An off-centre donor in a parabolic dot

The confinement has ω_x = 1, ω_y = 1 and ω_z = 1. In effective atomic units and without spin, H = ½p² + ½x² + ½y² + ½(z − 0.5)² − 1/r. Enclose E, the lowest level with L_z = m = 1, in the 3D continuum.

Bounds, including intermediate ones, are rounded outwards (lower ones down, upper ones up), and each ε up to which W ≥ 0 is proved is rounded down. Gaps and percentages come from the printed numbers.

Expanded, H = H₀ − 1/r with H₀ = ½p² + ½ρ² + ½z² − ½z + 0.125, where ρ² = x² + y². Its transverse frequency is 1. Its spectrum in the sector starts at E₀ = 2·1 + 0.5·1 = 2.5.

Dropping the harmonic terms leaves the Coulomb level n = 2, so E ≥ −1/8. The tangent ½ρ² ≥ 0.9367 − 0.43875/ρ² turns |m| = 1 into 0.35 and n into 1.35, so dropping the well in z, E ≥ 0.6623. Giving 0.145p² to the attraction puts its level n = 2 at −0.125/0.29. Then H₀ − 0.145p² starts at 2.5·√0.71 ≥ 2.1065. Together, E ≥ 1.6754. From above, the trial function r e^(−λr) with nℓ = 2p has ⟨H⟩ = 0.5λ² − 0.5λ + 0.125 + 3.75/λ², and λ = 1.8 gives E ≤ 2.0025.

To prove E ≥ ε, show that H − ε has no negative eigenvalue. For a share t of the kinetic energy, write H − ε = [t(p² + λ²)/2 − 1/r] + W. The bracket is diagonal in the Sturmians, which are Coulomb functions with the common exponent λ and ⟨1/r⟩ = 1. Its entries are tλn − 1, with n = radial nodes + ℓ + 1, so only the first few are negative. If W ≥ 0, then W ≥ WP(PWP)⁻¹PW for any projector P (Aronszajn), and with P on a few Sturmians that leaves a finite matrix. For one function φ, with w = ⟨s, Wφ⟩ on each Sturmian s, the determinant changes sign, so that one negative eigenvalue is lifted, if ⟨φ, Wφ⟩ + Σw²/(tλn − 1) < 0. Sturmians left out of a table have w = 0.

Take t = 0.231, λ = 2 and ε = 1.73. Then H₀ − 0.1155p² starts at 2.5·√0.769 ≥ 2.1923. That is at least ε + tλ²/2 = 2.192, so W ≥ 0. For the single Sturmian φ with nℓ = 2p,
  Wφ = [3.076/r − 3.605 + ½ρ² + ½z² − ½z]φ.
The table has each operator's element between s and φ at λ = 1. By scaling, w is their sum with the weights −3.605/2 = −1.8025, 0.5/2³ = 0.0625, 0.5/2³ = 0.0625 and −0.5/2² = −0.125, plus 3.076 for s = φ.
s (nℓ) | overlap | ρ² | z² | z | w | tλn − 1 | w²/(tλn − 1)
2p | 2 | 12 | 3 | 0 | 0.4085 | −0.076 | −2.196
3p | −1 | −18 | −9/2 | 0 | 0.3963 | 0.386 | 0.4069
3d | 0 | 0 | 0 | 3 | −0.3750 | 0.386 | 0.3643
4p | 0 | 18√10/5 | 9√10/10 | 0 | 0.8894 | 0.848 | 0.9328
4d | 0 | 0 | 0 | −√6/2 | 0.1531 | 0.848 | 0.02764
4f | 0 | −8√15/5 | 8√15/5 | 0 | 0 | 0.848 | 0
5p | 0 | −6√5/5 | −3√5/10 | 0 | −0.2096 | 1.31 | 0.03354
5f | 0 | 2√30/5 | −2√30/5 | 0 | 0 | 1.31 | 0
The last column and ⟨φ, Wφ⟩ = 0.4085 add up to −0.022 < 0. That lifts the bracket's only negative entry, so E ≥ 1.73.

Now P takes all Sturmians with n ≤ N. The upper bound is Rayleigh–Ritz's in the same shells, with its own λ, and both are checked in interval arithmetic.
N | functions | λ | t | lower | upper | gap/binding | seconds, given λ
2 | 1 | 2.1 | 0.2175 | 1.731 | 2.01 | 0.37 | 0.01
3 | 3 | 2.8 | 0.146 | 1.7370 | 1.813 | 0.10 | 0.02
4 | 6 | 3.5 | 0.1026 | 1.7396 | 1.763 | 0.031 | 0.02
6 | 15 | 3.5 | 0.1023 | 1.74208 | 1.7437 | 0.0021 | 0.02
8 | 28 | 3.5 | 0.1022 | 1.74223 | 1.742542 | 4.1e-4 | 0.03
11 | 55 | 4 | 0.08166 | 1.7424543 | 1.74245978 | 7.2e-6 | 0.05
15 | 105 | 5 | 0.055 | 1.742458889 | 1.742458922 | 4.4e-8 | 0.03
The binding energy obeys 0.757541078 ≤ E₀ − E ≤ 0.757541111, and relative gaps use its lower end. The earlier lower bounds fall short of the best upper one by 247% (free atom), 143% (tangent), 8.9% (shared kinetic energy) and 1.6% (one-function projection). For a host like GaAs (mass 0.067, permittivity 12.5) the energy unit is 11.7 meV, so this level lies about 8.86 meV below E₀.

Keeping only the lowest angular momenta, at N = 8 and the same λ, with t searched afresh:
max ℓ | its weight in ψ at N = 15 (uncertified) | lower | upper
1 | 0.9243 | 1.728 | 1.835
2 | 0.0730 | 1.74208 | 1.7482
3 | 0.0026 | 1.74223 | 1.74274
4 | 5.9e-5 | 1.74223 | 1.742546
5 | 9.9e-7 | 1.74223 | 1.742542

At N = 8 and λ = 3.5, a small t leaves more Sturmians with tλn < 1, and a large t makes W ≥ 0 fail sooner:
t | 1/(tλ) | W ≥ 0 is proved up to ε = | lower
0.01 | 28.6 | 2.4262 | none found
0.03 | 9.52 | 2.2784 | none found
0.06 | 4.76 | 2.0563 | 1.7390
0.1022 | 2.80 | 1.7428 | 1.74223
0.2 | 1.43 | 1.0110 | 1.010

The best Ritz function's moments (uncertified), with the first trial's in brackets, are ⟨1/r⟩ ≈ 0.802 (0.900), ⟨ρ²⟩ ≈ 1.72 (1.85), ⟨z²⟩ ≈ 0.576 (0.463) and ⟨z⟩ ≈ 0.370 (0).

Other levels, bounded the same way:
sector | level | lower | upper | level − E ≥ | ≤
m = 0 | 1 | 0.25180 | 0.25187 | −1.49066 | −1.49058
m = 2 | 1 | 2.90211 | 2.90212 | 1.15965 | 1.15967

The sector's lowest level of H + gz is concave in g, and its slope is the mean ⟨z⟩. So the chords between lower bounds at ±g and E ≤ 1.742458922 enclose that mean.
g | lower at g | lower at −g | mean ≥ | ≤
0.1 | 1.775660703 | 1.701515617 | 0.332 | 0.410
0.01 | 1.746124236 | 1.738716155 | 0.3665 | 0.3743
0.002 | 1.743198143 | 1.741716540 | 0.3696 | 0.3712